The order of the levels of a one-electron model of Ta⁺

In the continuum in three dimensions, H = −½∇² + V(r) in atomic units, with V(r) = −(2 + 71/(1 + 4.2(e^(1.4r) − 1)))/r. The parameters are round model values. A level's label starts with its number of radial nodes plus ℓ + 1. In what order do the bound levels come, as 72 spin-½ particles fill them, and how short a proof does each step have?

Bounds are rounded outwards (lower ones down, upper ones up), and each staircase's heights away from the curve that it bounds, sometimes with an extra margin. Gaps between levels come from the printed numbers.

At a fixed energy ε, w = √r times the radial function obeys w″ = Qw in the variable ln r, with Q = (ℓ + ½)² + 2r²(V − ε). By Sturm's theorem its zeros count the sector's levels below ε, and raising Q can only remove zeros. So a staircase above Q can prove that one level is below ε, and a staircase below Q that the next is above. The table lists consecutive levels from a validated integration, leaving out the deepest, with the running number of states. It then gives the gap to the next level, between the middles of their intervals and relative to the lower one's binding energy, a separating ε, and the fewest steps found for the two staircases, with at most 60 each and round radii.

level | E between | states | gap | ε | steps
4s | −18.47 and −18.46 | 30 | 16% | – | none found
4p | −15.48 and −15.47 | 36 | 36% | −12 | 33 + 26
4d | −9.903 and −9.902 | 46 | 67% | −7 | 19 + 16
5s | −3.235 and −3.234 | 48 | 14% | – | none found
4f | −2.776 and −2.775 | 62 | 18% | – | none found
5p | −2.290 and −2.289 | 68 | 64% | −1.3 | 22 + 21
5d | −0.8196 and −0.8195 | 78 | 32% | – | none found
6s | −0.5561 and −0.5560 | 80 | 31% | – | none found
6p | −0.3847 and −0.3846 | 86 | 42% | −0.3 | 32 + 25
7s | −0.2236 and −0.2235 | 88 | – | – | –
In this model the 72 particles leave six places free in 5d.

Two of these pairs of staircases are written out below. On a step of height ±k², let a be k times its length in ln r. Then y = w′/w becomes k(y + k tanh a)/(k + y tanh a) for +k², and k(y − k tan a)/(k + y tan a) for −k². A finite first step starts w at y = k, and the last step adds a zero if it's entered with y < −k. A wall is an infinitely high step, which starts w at zero or ends the count. Each row gives the radius where a step ends, its height (proved in interval arithmetic), a, the new y and the zeros so far. The proof itself uses unrounded a and y.

For 4d < −7, Q = 6.25 − 4r + 14r² − 710r/(21e^(1.4r) − 16), and a staircase above Q must give at least two zeros:
r | height | a | y | zeros
0.032 | 6.26 | – | 2.502 | 0
0.049 | 2.33 | 0.6504 | 1.742 | 0
0.063 | 0.73 | 0.2147 | 1.343 | 0
0.075 | −0.39 | 0.1089 | 1.032 | 0
0.087 | −1.24 | 0.1653 | 0.7333 | 0
0.1 | −1.99 | 0.1965 | 0.4101 | 0
0.115 | −2.71 | 0.2301 | 0.02315 | 0
0.135 | −3.44 | 0.2974 | −0.5432 | 0
0.16 | −4.26 | 0.3507 | −1.436 | 0
0.24 | −5.09 | 0.9148 | −25.27 | 0
0.42 | −6.63 | 1.441 | 0.6067 | 1
0.5 | −5.75 | 0.4181 | −0.4123 | 1
0.57 | −4.68 | 0.2835 | −1.104 | 1
0.65 | −3.19 | 0.2346 | −1.796 | 1
0.74 | −1.21 | 0.1426 | −2.552 | 1
0.85 | 1.59 | 0.1748 | −3.591 | 1
1.05 | 7.59 | 0.5822 | −6.782 | 1
1.65 | 31.78 | 2.548 | 6.440 | 2
∞ | wall | – | – | 2

For 5s > −7, Q = 0.25 − 4r + 14r² − 710r/(21e^(1.4r) − 16), and a staircase below Q must give at most four zeros:
r | height | a | y | zeros
0.001 | 0.1 | – | 0.3162 | 0
0.0024 | −0.1 | 0.2768 | 0.1763 | 0
0.0045 | −0.4 | 0.3976 | −0.07995 | 0
0.0067 | −0.7 | 0.3330 | −0.3820 | 0
0.0105 | −1.2 | 0.4921 | −1.192 | 0
0.015 | −1.8 | 0.4785 | −3.503 | 0
0.037 | −4.2 | 1.850 | 0.5230 | 1
0.049 | −5.3 | 0.6467 | −1.037 | 1
0.067 | −6.7 | 0.8098 | −6.484 | 1
0.15 | −10.8 | 2.649 | −2.291 | 2
0.61 | −13.1 | 5.077 | 2.704 | 4
0.75 | −10 | 0.6534 | 0.1710 | 4
0.87 | −7 | 0.3927 | −0.9008 | 4
1 | −3.9 | 0.2750 | −1.673 | 4
1.25 | −0.1 | 0.07056 | −2.709 | 4
∞ | 8.6 | – | k ≈ 2.933 | 4

For 5p < −1.3, Q = 2.25 − 4r + 2.6r² − 710r/(21e^(1.4r) − 16), and a staircase above Q must give at least four zeros:
r | height | a | y | zeros
0.0115 | 2.3 | – | 1.517 | 0
0.018 | 0.7 | 0.3748 | 1.101 | 0
0.023 | −0.1 | 0.07751 | 0.8474 | 0
0.0295 | −0.7 | 0.2082 | 0.5524 | 0
0.036 | −1.4 | 0.2356 | 0.2413 | 0
0.042 | −2 | 0.2180 | −0.06934 | 0
0.048 | −2.6 | 0.2153 | −0.4260 | 0
0.06 | −3.2 | 0.3992 | −1.312 | 0
0.12 | −4.2 | 1.421 | 4.598 | 1
0.15 | −7.8 | 0.6232 | 1.186 | 1
0.185 | −9 | 0.6292 | −0.7742 | 1
0.32 | −10.1 | 1.741 | 7.319 | 2
0.61 | −12.2 | 2.253 | −7.362 | 2
1 | −9.4 | 1.515 | 1.481 | 3
1.2 | −7.6 | 0.5026 | −0.02685 | 3
1.35 | −6.2 | 0.2933 | −0.7813 | 3
1.55 | −4.2 | 0.2831 | −1.549 | 3
1.75 | −2.2 | 0.1800 | −2.246 | 3
2.05 | 0.9 | 0.1501 | −3.253 | 3
2.55 | 6.5 | 0.5564 | −5.528 | 3
3.9 | 25.7 | 2.154 | 9.653 | 4
∞ | wall | – | – | 4

For 5d > −1.3, Q = 6.25 − 4r + 2.6r² − 710r/(21e^(1.4r) − 16), and a staircase below Q must give at most two zeros:
r | height | a | y | zeros
0.035 | 2 | – | 1.414 | 0
0.048 | 0.78 | 0.2790 | 1.153 | 0
0.059 | −0.13 | 0.07440 | 0.9091 | 0
0.07 | −0.96 | 0.1675 | 0.6426 | 0
0.081 | −1.71 | 0.1909 | 0.3561 | 0
0.093 | −2.44 | 0.2158 | 0.01305 | 0
0.105 | −3.1 | 0.2137 | −0.3684 | 0
0.12 | −3.83 | 0.2613 | −0.9391 | 0
0.14 | −4.68 | 0.3335 | −1.987 | 0
0.17 | −5.7 | 0.4635 | −5.447 | 0
0.31 | −8.16 | 1.716 | 1.003 | 1
0.76 | −8.67 | 2.640 | 3.216 | 2
0.88 | −7.32 | 0.3966 | 1.390 | 2
1 | −6.42 | 0.3239 | 0.4557 | 2
1.15 | −5.42 | 0.3254 | −0.3093 | 2
1.3 | −4.08 | 0.2476 | −0.8530 | 2
1.45 | −2.69 | 0.1791 | −1.269 | 2
1.65 | −1.24 | 0.1439 | −1.714 | 2
1.95 | 0.73 | 0.1427 | −2.226 | 2
2.5 | 3.81 | 0.4850 | −2.768 | 2
∞ | 9.88 | – | k ≈ 3.143 | 2